Gap of a frustration-free condensate with 4 modes

N bosons with annihilators a, b, c, d have the Hamiltonian H/N, where H = B₁†B₁ + B₂†B₂ + 3B₃†B₃ + 2B₄†B₄ + 3B₅†B₅ + 3B₆†B₆ and
B₁ = a² − 2cd
B₂ = ab − bd
B₃ = 2ac − b²
B₄ = ad − bd
B₅ = ad − d²
B₆ = b² − 2bc
Bound the least nonzero level Δ as N → ∞.

All bounds are rounded outwards (lower ones down, upper ones up). The percentage width comes from the printed bounds.

H is a sum of positive terms hᵢⱼ, one for each pair of particles. On monomials in the creation operators it acts by differentiation, and is an integer matrix. Two particles: H = [[2,−2], [−4,4]] on a²,cd; H = [[1,0,−1,0], [0,5,−2,−6], [−1,−2,3,0], [0,−3,0,6]] on ab,ad,bd,d²; H = [[12,−12,0], [−6,12,−6], [0,−12,12]] on ac,b²,bc; and H = 0 on any other pair. So a pair term has norm 24.

Upper bounds. A condensate φ on which every B vanishes has zero energy. Move one boson to an eigenvector of the weighted sum of ∇B∇Bᵀ/|φ|². That state is an eigenstate of H/N up to an error of order 1/√N, so each nonzero eigenvalue x is at least Δ. For example, by amplitudes a:b:c:d,
0:0:1:0 has [[12,0,0,0], [0,12,0,0], [0,0,0,0], [0,0,0,4]], x(x − 4)(x − 12)² = 0, so Δ ≤ 4.
2:2:1:2 has [[52,−32,8,−24], [−32,68,−72,0], [8,−72,112,8], [−24,0,8,20]]/13, x(169x³ − 3276x² + 14704x − 11072) = 0, so Δ ≤ 0.9406.

Lower bounds. H² sums products of pair terms that coincide (≥ 0), share one particle (T) or are disjoint (R ≥ 0). If T + tR ≥ κH for n particles and some fixed t, averaging over the n-subsets of N particles gives T + tR(n − 3)/(N − 3) ≥ κH(N − 2)/(n − 2). For large N the left side is at most H², so Δ ≥ κ/(n − 2).

Lower bounds on Δ as n grows. Knabe's version uses only the n-particle gap ε and the pair term's norm, and the other columns are κ/(n − 2):
n | largest matrix | gap ε of H ≥ | Knabe (ε − 24)/(n − 2) | t = 0 | t = 1 | t = 100 | seconds
3 | 19 | 0.8922 | none | fails (≈ −9.5) | fails (≈ −9.5) | fails (≈ −9.5) | 0.02
4 | 34 | 1.93 | none | fails (≈ −4.9) | fails (≈ −3.1) | fails (≈ −0.24) | 0.02
5 | 55 | 2.865 | none | fails (≈ −2.8) | fails (≈ −1.3) | 0.842 | 0.03
7 | 119 | 4.722 | none | fails (≈ −1.2) | fails (≈ −0.22) | 0.903 | 0.07
10 | 285 | 7.532 | none | fails (≈ −0.40) | 0.245 | 0.920 | 0.4

So 0.920 ≤ Δ ≤ 0.9406, a width of 2.2% of the upper bound. A worst state (uncertified) at n = 10, t = 100 has mean composition 28:31:9:32%, against 31:31:8:31% (100% in all before rounding) for the best condensate above.